A bulk donor with Weyl spin–orbit coupling, in a Zeeman field

In effective atomic units, H = ½p² + 0.2σ·p − ½σ_z − 1/r, with Pauli matrices σ. Enclose E, the lowest level with J_z = L_z + σ_z/2 = 3/2, in the 3D continuum.

Bounds are rounded outwards (lower ones down, upper ones up). Gaps and percentages come from the printed numbers.

Without the attraction, H₀ has the lowest band ½p² − √((0.2p_x)² + (0.2p_y)² + (0.2p_z − 0.5)²). At its minimum the spin lies along the field, and the energy is E₀ = −0.2²/2 − 0.5 = −0.52.

Absorbing the coupling into a matrix gauge field costs at most (0.04 + 0.04 + 0.04)/2, so the diamagnetic inequality gives E ≥ −0.5 − 0.06 − 0.5 = −1.06. Giving 0.355p² to the attraction puts its lowest level in this sector, n = 2, at −0.125/0.71. Then the band of H₀ − 0.355p² starts at −0.2²/0.58 − 0.5 = −33/58. Together, E ≥ −0.7451. From above, the trial function r e^(−λr) with nℓ, m, spin = 2p, 1, ↑ has ⟨H⟩ = 0.5λ² − 0.5λ − 0.5, and λ = 0.5 gives E ≤ −0.625.

To prove E ≥ ε, show that H − ε has no negative eigenvalue. For a share t of the kinetic energy, write H − ε = [t(p² + λ²)/2 − 1/r] + W. The bracket is diagonal in the Sturmians, which are Coulomb functions with the common exponent λ and ⟨1/r⟩ = 1, here times i^ℓ. Its entries are tλn − 1, with n = radial nodes + ℓ + 1, so only the first few are negative. If W ≥ 0, then W ≥ WP(PWP)⁻¹PW for any projector P (Aronszajn), and with P on a few Sturmians that leaves a finite matrix. For one function φ, with w = ⟨s, Wφ⟩ on each Sturmian s, the determinant changes sign, so that one negative eigenvalue is lifted, if ⟨φ, Wφ⟩ + Σw²/(tλn − 1) < 0. Sturmians left out of a table have w = 0.

Take t = 0.71, λ = 0.6 and ε = −0.699. Then the band of H₀ − 0.355p² starts at −0.2²/0.58 − 0.5 = −33/58. That is at least ε + tλ²/2 = −0.5712, so W ≥ 0. For the single Sturmian φ with nℓ, m, spin = 2p, 1, ↑,
  Wφ = [0.348/r + 0.519 + 0.2σ·p − ½σ_z]φ.
The table has each operator's element between s and φ at λ = 1. By scaling, w is their sum with the weights 0.519/0.6 = 0.865, 0.2 and −0.5/0.6 ≈ −0.83333, plus 0.348 for s = φ.
s (nℓ, m, spin) | overlap | σ·p | σ_z | w | tλn − 1 | w²/(tλn − 1)
2p, 1, ↑ | 2 | 0 | 2 | 0.4113 | −0.148 | −1.143
3p, 1, ↑ | −1 | 0 | −1 | −0.03167 | 0.278 | 0.0036
3d, 2, ↓ | 0 | −2 | 0 | −0.4000 | 0.278 | 0.5755
3d, 1, ↑ | 0 | 1 | 0 | 0.2000 | 0.278 | 0.1439
The last column and ⟨φ, Wφ⟩ = 0.4113 add up to −0.0087 < 0. That lifts the bracket's only negative entry, so E ≥ −0.699.

A mixture φ = Σ c·s does better, at t = 0.61, λ = 0.6 and ε = −0.663. Then the band of H₀ − 0.305p² starts at −0.2²/0.78 − 0.5 = −43/78. That covers ε + tλ²/2 = −0.5532. With ⟨X⟩ for ⟨s, Xφ⟩ at λ = 0.6,
  w = ⟨s, Wφ⟩ = 0.234·n·c + 0.483⟨1⟩ + 0.2⟨σ·p⟩ − 0.5⟨σ_z⟩.
s (nℓ, m, spin) | c | ⟨1⟩ | ⟨σ·p⟩ | ⟨σ_z⟩ | w | tλn − 1 | w²/(tλn − 1)
2p, 1, ↑ | 15 | 51.67 | −6.000 | 51.67 | 4.942 | −0.268 | −91.13
3p, 1, ↑ | −1 | −30.00 | 0 | −30.00 | −0.1920 | 0.098 | 0.38
3d, 2, ↓ | 1 | 5.000 | −30.00 | −5.000 | −0.3830 | 0.098 | 1.497
3d, 1, ↑ | −4 | −20.00 | 15.00 | −20.00 | 0.5320 | 0.098 | 2.888
4p, 1, ↑ | 0 | 2.635 | 1.897 | 2.635 | 0.3346 | 0.464 | 0.24
4d, 2, ↓ | 0 | −2.041 | 2.449 | 2.041 | −1.517 | 0.464 | 4.960
4d, 1, ↑ | 0 | 8.165 | −1.225 | 8.165 | −0.3838 | 0.464 | 0.32
4f, 2, ↓ | 0 | 0 | 8.573 | 0 | 1.715 | 0.464 | 6.339
4f, 1, ↑ | 0 | 0 | −5.422 | 0 | −1.084 | 0.464 | 2.532
Here Σ cw = 71.81 and the last column sums to −71.97. Their total is negative, so E ≥ −0.663.

Now P takes all Sturmians with n ≤ N. The upper bound is Rayleigh–Ritz's in the same shells, with its own λ, and both are checked in interval arithmetic.
N | functions | λ | t | lower | upper | gap/binding | seconds, given λ
2 | 1 | 0.65 | 0.65 | −0.703 | −0.625 | 0.59 | 0.009
3 | 4 | 0.65 | 0.55 | −0.6608 | −0.6484 | 0.094 | 0.009
4 | 9 | 0.65 | 0.52 | −0.65250 | −0.65150 | 0.0076 | 0.009
6 | 25 | 0.65 | 0.52 | −0.6518874 | −0.6518813 | 4.6e-5 | 0.01
8 | 49 | 0.65 | 0.52 | −0.651884029 | −0.651883969 | 4.5e-7 | 0.01
λ and t are only roughly tuned in each row, so a row can do worse than an earlier bound. The binding energy obeys 0.131883969 ≤ E₀ − E ≤ 0.131884029, and relative gaps use its lower end. The earlier lower bounds fall short of the best upper one by 309% (diamagnetic inequality), 71% (shared kinetic energy), 36% (one-function projection) and 8.4% (mixture).

Perturbation theory from −1/8 adds −0.5 at first order, and −0.1 (ℓ = 2) at second order. Its total, −0.7250, is below the best lower bound by 55% of the binding energy.

Keeping only the lowest angular momenta, at N = 6 and the same λ, with t searched afresh:
max ℓ | its weight in ψ at N = 8 (uncertified) | lower | upper
1 | 0.8110 | −0.701 | −0.624
2 | 0.1720 | −0.6590 | −0.6492
3 | 0.0160 | −0.65230 | −0.65169
4 | 0.0010 | −0.651904 | −0.651872

The best Ritz function's moments (uncertified), with the first trial's in brackets, are ⟨1/r⟩ ≈ 0.262 (0.250), ⟨r⟩ ≈ 4.76 (5.00), ⟨σ·p⟩ ≈ −0.268 (0) and ⟨σ_z⟩ ≈ 0.988 (1.00).

Other levels, bounded the same way:
sector | level | lower | upper | level − E ≥ | ≤
J_z = 1/2 | 1 | −1.03407 | −1.03406 | −0.38219 | −0.38217
J_z = −1/2 | 1 | −0.65651 | −0.65650 | −0.00463 | −0.00461
J_z = −3/2 | 1 | −0.57958 | −0.57957 | 0.07230 | 0.07232

Varying the Zeeman field:
Zeeman field | E₀ | binding at least | at most
0 | −0.02 | 0.17152 | 0.17153
0.25 | −0.27 | 0.13710 | 0.13712
0.5 | −0.52 | 0.13188 | 0.13189
1 | −1.02 | 0.12869 | 0.12870
2 | −2.02 | 0.12691 | 0.12692